An exciton in a spherical nanocrystal with an ionized donor

An electron (1) and a hole (2) have the mass ratio m₂/m₁ = 1. In excitonic units, without image forces, H = −0.25∇₁² − 0.25∇₂² − 1/r₁ + 1/r₂ − 1/r₁₂, in the continuum ball r < 0.25, with ψ = 0 at its wall. Enclose E, the lowest L = 0 level.

Bounds are rounded outwards (lower ones, floors and orbital energies down, and upper ones and Ritz values up). Gaps and differences come from the printed numbers.

With T₁ and T₂ the kinetic terms, 0.1T₁ + 0.005T₂ − 1/r₁₂ is hydrogen-like with 1/μ = 0.0525, so it's at least −μ/2 ≥ −9.6. The rest, with 0.9T₁ and 0.995T₂, has independent particles. Their orbitals, bounded by local energies and named as in hydrogen, put floors under the first levels. The last column is an estimate from above, from the largest basis below.
level | orbitals | their energies | floor | Ritz value
1 | 1s 1s | 25.5, 48.8 | 64.7 | 71.3
2 | 2p 2p | 65.2, 87.7 | 143.3 | 153.8
3 | 2s 1s | 129.5, 48.8 | 168.7 | 187.1
4 | 1s 2s | 25.5, 169.4 | 185.3 | 192.7
5 | 3d 3d | 113.0, 138.7 | 242.1 | 258.3
Given a floor ρ under level 2, Temple's inequality is E ≥ ⟨H⟩ − variance/(ρ − ⟨H⟩) for ⟨H⟩ < ρ. Lehmann's method optimizes it, and can use any later floor that exceeds the previous level's Ritz value, as at levels 2, 3 and 5.

Let x₁, x₂ and x₁₂ be the distances in units of the radius. Trial functions are (1 − x₁)(1 − x₂) times a polynomial Q in them.
Q = 1 has, in the unit ball, ⟨−½∇₁²⟩ = 5, ⟨−½∇₂²⟩ = 5, ⟨1/x₁⟩ = 5/2, ⟨1/x₂⟩ = 5/2 and ⟨1/x₁₂⟩ = 25/14. In H these count 8, 8, −4, 4 and −4 times. So ⟨H⟩ ≈ 40.00 + 40.00 − 10.00 + 10.00 − 7.14, and E ≤ 72.9. With variance 787.9, Temple subtracts 787.9/70.44: E ≥ 61.6, which is weaker than level 1's floor.
Q = 3 + x₂ − x₁₂ has ⟨−½∇₁²⟩ = 5019/995, ⟨−½∇₂²⟩ = 9999/1990, ⟨1/x₁⟩ = 28441/10945, ⟨1/x₂⟩ = 26533/10945 and ⟨1/x₁₂⟩ = 1913/995. So ⟨H⟩ ≈ 40.35 + 40.20 − 10.39 + 9.70 − 7.69, and E ≤ 72.2. With variance 470.0, Temple subtracts 470.0/71.13: E ≥ 65.5.
Q = 20 + 14x₁ + 38x₂ − 7x₁₂ − 18x₁² − 3x₁x₂ − 29x₂² + x₁x₁₂ − x₂x₁₂ + 2x₁₂² has ⟨−½∇₁²⟩ ≈ 4.98472, ⟨−½∇₂²⟩ ≈ 4.95786, ⟨1/x₁⟩ ≈ 2.57791, ⟨1/x₂⟩ ≈ 2.35766 and ⟨1/x₁₂⟩ ≈ 1.85568. So ⟨H⟩ ≈ 39.88 + 39.66 − 10.31 + 9.43 − 7.42, and E ≤ 71.3. With variance 9.531, Temple subtracts 9.531/72.06: E ≥ 71.1.

All Q up to a given degree, with gaps relative to ⟨1/r₁₂⟩ ≈ 7.44:
degree | functions | level whose floor is used | Lehmann lower | Ritz upper | relative gap | seconds, given the integrals
0 | 1 | 2 | 61 | 72.9 | 1.6 | 0.008
1 | 4 | 2 | 66.6 | 72.10 | 0.74 | 0.02
2 | 10 | 2 | 71.166 | 71.2354 | 0.0093 | 0.02
3 | 20 | 5 | 71.219 | 71.2299 | 0.0015 | 0.02
4 | 35 | 5 | 71.22779 | 71.227940 | 2.0e-5 | 0.02
5 | 56 | 5 | 71.227899 | 71.2279244 | 3.4e-6 | 0.02
7 | 120 | 5 | 71.2279208 | 71.22792222 | 1.9e-7 | 0.04
9 | 220 | 5 | 71.22792193 | 71.22792217 | 3.2e-8 | 0.07
The first of these printed bounds to beat the floor 64.7 is at degree 1.

At degree 5, keeping only some powers of x₁₂, with the best Ritz value standing for E:
powers | functions | Lehmann | Ritz | E − Lehmann | Ritz − E
0 only | 21 | 71.01 | 71.34 | 0.22 | 0.11
0, 2, 4 | 34 | 71.159 | 71.241 | 0.069 | 0.013
0, 1 | 36 | 71.220 | 71.2310 | 0.0079 | 0.0031

The best function's kinetic energies are 39.90 and 39.65, and the central charge contributes −10.33 and 9.449 (uncertified). As the radius varies:
radius | lower | upper
0.15 | 206.836 | 206.837
0.2 | 113.856 | 113.857
0.25 | 71.227 | 71.228
0.3 | 48.291 | 48.292